From D towards DQG, one inequality at a time: fumaronitrile (C₄H₂N₂) with C1–N1 at 2 Å, (8e, 8o)

The model geometry is planar C2h, with these bond lengths in Å: C1–N1, C4–N2 1.15; C1–C2, C3–C4 1.41; C2–C3 1.34; C2–H1, C3–H2 1.08. Angles: N1–C1–C2 180°, C3–C4–N2 180°, C1–C2–C3 122°, H1–C2–C3 122°. Dihedral: C1–C2–C3–C4 180°. From there C1–N1 is set to 2 Å, the pieces moving rigidly. H is the Coulomb Hamiltonian of 8 electrons in the 8 natural orbitals of a ¹A′ CASSCF/6-31G solution, with 16 inner orbitals (14 a′, 2 a″) kept full. This finite model is defined by its integrals in double precision, and its lower bounds say nothing about the continuum.

Orbitals (Cs labels; main atomic weights):
1 (a′): σ(C1–C2); C2 2p 39%, C1 2s 33%
2 (a′): σ(C1–N1); N1 2p 44%, C1 2p 28%
3 (a″): π(C1–N1); N1 2p 57%, C1 2p 38%
4 (a′): in-plane π(C1–N1); N1 2p 57%, C1 2p 42%
5 (a′): in-plane π*(C1–N1); C1 2p 55%, N1 2p 43%
6 (a″): π*(C1–N1); C1 2p 48%, N1 2p 44%
7 (a′): σ*(C1–N1); N1 2p 55%, C1 2s 23%
8 (a′): σ*(C1–C2); C1 2p 34%, C2 2p 29%, C2 2s 18%

The determinant Φ with occupations |22220000⟩ lies at −260.8892 hartree. E is H's lowest singlet eigenvalue, in millihartree (mEh) from there, and −E will be called the correlation energy. Starting from the D lower bound, how much does each short violated inequality of type Q or G buy?

Energy bounds are rounded outwards (lower ones down, upper ones up). The gaps and percentages that follow come from the printed numbers.

⟨H⟩ is linear in the one- and two-electron density matrices (the moments), so its minimum under conditions that every state obeys is a lower bound, here certified in interval arithmetic. The minimizing moments are called the optimum. With annihilators a, occupations n = a†a and their total N, ⟨B†B⟩ ≥ 0 for any linear combination B of monomials aa (D), a†a† (Q) or a†a (G). The moments are spin-invariant, and obey the sum rules ⟨X(N − 8)⟩ = ⟨XS_z⟩ = 0 for X = 1 or a†a.

Full CI (924 ¹A′ functions) gives a state Ψ with the leading weights |22220000⟩ 0.467, |22020200⟩ 0.104, |22111100⟩ 0.104, |22202000⟩ 0.102, |21211010⟩ 0.041, |21120110⟩ 0.039 and occupations 1.984, 1.758, 1.474, 1.473, 0.526, 0.526, 0.246, 0.014. With such a weight, Φ may lie well above the Hartree–Fock determinant, which would make relative gaps look smaller. Ψ proves E ≤ −374.6 and is numerically exact, so a lower bound's gap to that is its own slack. D gives E ≥ −5638.1, a gap of 1405% of the correlation energy, and DQG gives E ≥ −404.9 (8.1%, in 0.7 s). Each step below finds a few monomials that expose a violation in the last optimum, imposes the condition on all their combinations (a small block of its matrix), and minimizes again. Progress is given as a share of the way from D to DQG. Moments are uncertified, and those of the D optimum include the occupations 3.886, 2.161, 0.002, 0.003, 0.002, 0.001, 1.831, 0.113.

Step 1. The optimum violates G on orbitals 1 [σ(C1–C2)] and 2 [σ(C1–N1)]. For B = a†₁↑a₂↓, B†B = (1−n₁↑)n₂↓ = n₂↓ − n₁↑n₂↓ has the mean 0.007 in Ψ, but −3.135 in that optimum. Then E ≥ −5537.6, up by 100.5, and 1.9% of the way.

Step 2. The optimum violates G on orbitals 1 [σ(C1–C2)] and 3 [π(C1–N1)]. For B = a†₁↑a₃↓, B†B = (1−n₁↑)n₃↓ = n₃↓ − n₁↑n₃↓ has the mean 0.005 in Ψ, but −3.346 in that optimum. Then E ≥ −5536.4, up by 1.2, and 1.9% of the way.

Step 3. The optimum violates G on orbitals 1 [σ(C1–C2)] and 4 [in-plane π(C1–N1)]. For B = a†₁↑a₄↓, B†B = (1−n₁↑)n₄↓ = n₄↓ − n₁↑n₄↓ has the mean 0.005 in Ψ, but −3.403 in that optimum. Then E ≥ −4270.8, up by 1265.6, and 26% of the way.

Step 4. The optimum violates G on orbitals 1 [σ(C1–C2)] and 7 [σ*(C1–N1)]. For B = a†₁↑a₇↓, B†B = (1−n₁↑)n₇↓ = n₇↓ − n₁↑n₇↓ has the mean 0.002 in Ψ, but −2.109 in that optimum. Then E ≥ −3981.8, up by 289.0, and 32% of the way.

Step 5. The optimum violates Q on orbital 1 [σ(C1–C2)]. For B = a†₁↑a†₁↓, B†B = (1−n₁↑)(1−n₁↓) = 1 − n₁↑ − n₁↓ + n₁↑n₁↓ has the mean 0.005 in Ψ, but −1.046 in that optimum. Then E ≥ −3552.2, up by 429.6, and 40% of the way.

Step 6. The optimum violates G on orbitals 2 [σ(C1–N1)] and 4 [in-plane π(C1–N1)]. Take B₁ = a†₄↓a₂↓ and B₂ = a†₂↑a₄↑.
rounded mean of | Ψ | after step 5
B₁†B₁ = n₂↓(1−n₄↓) = n₂↓ − n₂↓n₄↓ | 0.229 | −0.314
B₂†B₂ = (1−n₂↑)n₄↑ = n₄↑ − n₂↑n₄↑ | 0.087 | −0.349
B₁†B₂ = a†₂↓a₄↓a†₂↑a₄↑ = a†₂↑a†₂↓a₄↓a₄↑ | 0.014 | −1.231
The last column's −0.349 for B₂ is already impossible, and the cross term makes it worse. For B = B₁ + B₂, ⟨B†B⟩ = −0.314 − 0.349 − 2×1.231 = −3.125, against 0.344 in Ψ. Then E ≥ −3529.8, up by 22.4, and 40% of the way.

Step 7. The optimum violates G on orbitals 1 [σ(C1–C2)], 2 [σ(C1–N1)], 4 [in-plane π(C1–N1)] and 5 [in-plane π*(C1–N1)]. Take B₁ = a†₄↑a₂↑ and B₂ = a†₁↑a₅↑.
rounded mean of | Ψ | after step 6
B₁†B₁ = n₂↑(1−n₄↑) = n₂↑ − n₂↑n₄↑ | 0.229 | 0.464
B₂†B₂ = (1−n₁↑)n₅↑ = n₅↑ − n₁↑n₅↑ | 0.003 | −0.047
B₁†B₂ = a†₂↑a₄↑a†₁↑a₅↑ = −a†₁↑a†₂↑a₅↑a₄↑ | 0.000 | 0.768
The last column's −0.047 for B₂ is already impossible, and the cross term makes it worse. For B = B₁ − B₂, ⟨B†B⟩ = 0.464 − 0.047 − 2×0.768 = −1.119, against 0.232 in Ψ. Then E ≥ −3518.5, up by 11.3, and 41% of the way.

Step 8. The optimum violates G on orbitals 1 [σ(C1–C2)], 2 [σ(C1–N1)] and 3 [π(C1–N1)]. Take B₁ = a†₁↑a₃↓ and B₂ = a†₂↑a₃↓.
rounded mean of | Ψ | after step 7
B₁†B₁ = (1−n₁↑)n₃↓ = n₃↓ − n₁↑n₃↓ | 0.005 | 0.000
B₂†B₂ = (1−n₂↑)n₃↓ = n₃↓ − n₂↑n₃↓ | 0.060 | −0.063
B₁†B₂ = −n₃↓a†₂↑a₁↑ | 0.000 | −0.657
The last column's −0.063 for B₂ is already impossible, and the cross term makes it worse. For B = B₁ + B₂, ⟨B†B⟩ = 0.000 − 0.063 − 2×0.657 = −1.377, against 0.065 in Ψ. Then E ≥ −3509.0, up by 9.5, and 41% of the way.

Step 9. The optimum violates G on orbitals 1 [σ(C1–C2)], 2 [σ(C1–N1)], 4 [in-plane π(C1–N1)] and 5 [in-plane π*(C1–N1)]. Take B₁ = a†₁↑a₄↓ and B₂ = a†₂↑a₅↓.
rounded mean of | Ψ | after step 8
B₁†B₁ = (1−n₁↑)n₄↓ = n₄↓ − n₁↑n₄↓ | 0.005 | 0.000
B₂†B₂ = (1−n₂↑)n₅↓ = n₅↓ − n₂↑n₅↓ | 0.048 | −0.088
B₁†B₂ = a†₄↓a₁↑a†₂↑a₅↓ = −a†₂↑a†₄↓a₅↓a₁↑ | −0.001 | −0.538
The last column's −0.088 for B₂ is already impossible, and the cross term makes it worse. For B = B₁ + B₂, ⟨B†B⟩ = 0.000 − 0.088 − 2×0.538 = −1.164, against 0.051 in Ψ. Then E ≥ −3497.6, up by 11.4, and 41% of the way.

Step 10. The optimum violates G on orbitals 1 [σ(C1–C2)] and 2 [σ(C1–N1)]. For B = a†₂↑a₁↑, B†B = n₁↑(1−n₂↑) = n₁↑ − n₁↑n₂↑ has the mean 0.120 in Ψ, but −0.523 in that optimum. Then E ≥ −3486.0, up by 11.6, and 41% of the way.

Some later steps, taken in the same way:
step | type | the block's lowest eigenvalue | E ≥ | of the way | gap over −E
15 | G | −0.37 | −3443.4 | 42% | 819%
20 | G | −0.51 | −3269.8 | 45% | 773%
30 | G | −0.30 | −3197.1 | 47% | 753%
40 | G | −0.28 | −3054.2 | 49% | 715%

At step 10, withdrawing the block of step 1, 2, 3, 4, 5, 6, 7, 8, 9 or 10 would cost 6.1, under 0.1, under 0.1, 16.6, 452.8, 16.9, 13.6, 26.2, 20.1 or 11.6 mEh. After step 40, the whole matrices still have an eigenvalue of −1.1 in Q and −3.9 in G.